A wire with three sharp bends

A hard-walled strip of width 1 has mitred corners. Its centre line comes from infinity, turns 105° left at A, runs 2.5, turns 75° left at B, runs 1.5, turns 105° right at C, and goes on for ever. Bound the eigenvalues λₙ of −∇² below the continuum's edge π².

Bounds are rounded outwards (lower ones down, upper ones up). Gaps and binding energies come from the printed numbers.

Let the two leads start 1/4 beyond the first and last inner corners. Cut each lead off. A hard wall at the cut raises the levels. A Robin wall with the coefficient κ = √(t − ε), where t is that lead's threshold, can only lower any level that lies below the energy ε. With ε at the edge, finite elements (Lehmann–Goerisch from below, Ritz from above) bracket the count:

lead kept, in widths | Robin levels ≥ | hard levels ≤ | count | time
0 | 8.044, 8.203, 10.45 | 9.025, 9.641, 11.37 | 2 | 0.3 s
1/2 | 8.323, 8.519, 10.37 | 8.612, 8.937, 10.80 | 2 | 0.3 s
3/2 | 8.438, 8.667, 10.22 | 8.468, 8.716, 10.54 | 2 | 0.3 s

Putting ε at each level gives the lower bounds below, and trial tails that decay at the rate κ give the upper ones. Binding is the edge minus the upper bound.

n | κ | lower | upper | binding/edge | gap/binding
1 | 1.189 | 8.4518 | 8.4534 | 14.3% | 0.11%
2 | 1.084 | 8.6896 | 8.6917 | 11.9% | 0.18%

So exactly two levels lie below the edge. By the same method, a lone bend has its lowest level in [9.5159, 9.5166] at 75° and [8.6429, 8.6454] at 105°. So by the upper bounds λ₁ binds 1.16 times as strongly as the sharpest bend alone. The table gives the trial probabilities (uncertified).

n | AB | BC | both ends
1 | 20.2% | 39.9% | 39.9%
2 | 36.9% | 9.9% | 53.2%